A pseudospin-9/2 Bose gas with collision energies 6, 8, 5, 0, 2: bounds for all particle numbers

N bosons share the 10 states of a pseudospin f = 9/2, such as the lowest Landau level of a sphere with 9 vortices. With n_F the number of pairs of total spin F = 1, 3, 5, 7, 9,
H = 6 n₁ + 8 n₃ + 5 n₅ + 2 n₉.
Bound the ground-state energy E_N for every N, and the energy per pair e = lim 2E_N/N².

Bounds are rounded outwards (lower ones down, upper ones up). Gaps and percentages come from the printed numbers.

The energy per pair is linear in the fractions x_F of pairs with each F, and any condensate bounds it from above. In one Zeeman state the x_F are squared Clebsch–Gordan coefficients, and the energies are about 2 for |9/2⟩, 1.059 for |7/2⟩, 2.462 for |5/2⟩, 3.522 for |3/2⟩ and 3.523 for |1/2⟩. The lowest has x = (0, 0, 0, 8/17, 9/17) and the energy 18/17. Among all superpositions of two Zeeman states, the following have the two lowest interior minima. The state √p |9/2⟩ + √(1 − p) |3/2⟩ has 2 p² + (8563/2431) (1 − p)² + (14/17) p(1 − p), which is at most 1.464 at p = 0.662. The state √p |9/2⟩ + √(1 − p) |5/2⟩ has 2 p² + (2721/1105) (1 − p)² + (32/17) p(1 − p), which is at most 1.566 at p = 0.59. A search over all 10 amplitudes finds nothing below the best of these, so e ≤ 1.059, with x ≈ (0, 0, 0, 0.471, 0.529).

For k = 1, …, 9, the rank-k multipole's square, N + 2 Σ R_k(F) n_F with the 6j symbol R_k(F) = 10{9/2 9/2 F; 9/2 9/2 k}, isn't negative. So G_k = Σ R_k(F) x_F ≥ −1/(N − 1), which tends to 0. Minimizing over the x_F under such conditions bounds e from below. Start from e ≥ 0 at x₇ = 1, and each time impose the violated one that gains most.
1. G₂ = (58 x₁ + 23 x₃ − 19 x₅ − 32 x₇ + 36 x₉)/66 is −16/33 there. Imposing G₂ ≥ 0 gives e ≥ 0.941, at x₇ = 9/17 and x₉ = 8/17. In its place, G₃ (which was −0.26) would give 0.941.
All 9 now hold. As Σ x_F = 1,
6 x₁ + 8 x₃ + 5 x₅ + 2 x₉ = 16/17 + (33/17) G₂ + (57/17) x₁ + (217/34) x₃ + (157/34) x₅,
so for every N, (16/17) N(N − 1) − (33/17) N ≤ 2E_N ≤ (18/17) N(N − 1).

Unrounded, the best condensate has, for k ≤ 8, G₁ ≈ 0.49, G₂ ≈ 0.061, G₃ ≈ 0.033, G₄ ≈ 0.19, G₅ ≈ 0.23, G₆ ≈ 0.14, G₇ ≈ 0.050, G₈ ≈ 0.010. With its energy rounded up to 1.059, the excess of 0.118 over 0.941 comes from the certificate's terms (multiplier times value in the unrounded state), led by (33/17)·0.0606 for G₂ (100%).

Any q of the bosons have at least the q-particle ground energy, so that energy per pair also bounds e. It can be taken for the plain H, or after subtracting the best multiples of the G_k.
q | levels | e ≥, plain | e ≥, with G_k | gap | time
2 | 5 | 0.000 | 0.941 | 6.0% | <1 ms
3 | 15 | 0.529 | 0.941 | 6.0% | 30 ms
4 | 43 | 0.705 | 0.941 | 6.0% | 50 ms
6 | 227 | 0.847 | 0.941 | 6.0% | 90 ms
8 | 910 | 0.907 | 0.941 | 6.0% | 1 s
Gaps are shares of 167/55 − 1.059, the gain over the mean pair energy. So 0.941 ≤ e ≤ 1.059. With the energy capped at that upper bound, the linear program proves that the optimal condensate has x₁ ≤ 0.016 and a spin per boson, √(24.75 G₁), of 3.23 to 3.51.

At finite N, the bounds on E_N are:
N | ≥ (same certificate) | ≥ (linear program at this N) | ≤ (diagonalization) | ≤ (condensate)
5 | 4.5 | 4.5 | 8.0 | 10.6
6 | 8.2 | 8.2 | 12.8 | 15.9
8 | 18.5 | 18.5 | 25.5 | 29.7
9 | 25.1 | 25.1 | 33.4 | 38.2
12 | 50.4 | 50.4 | 63.6 | 69.9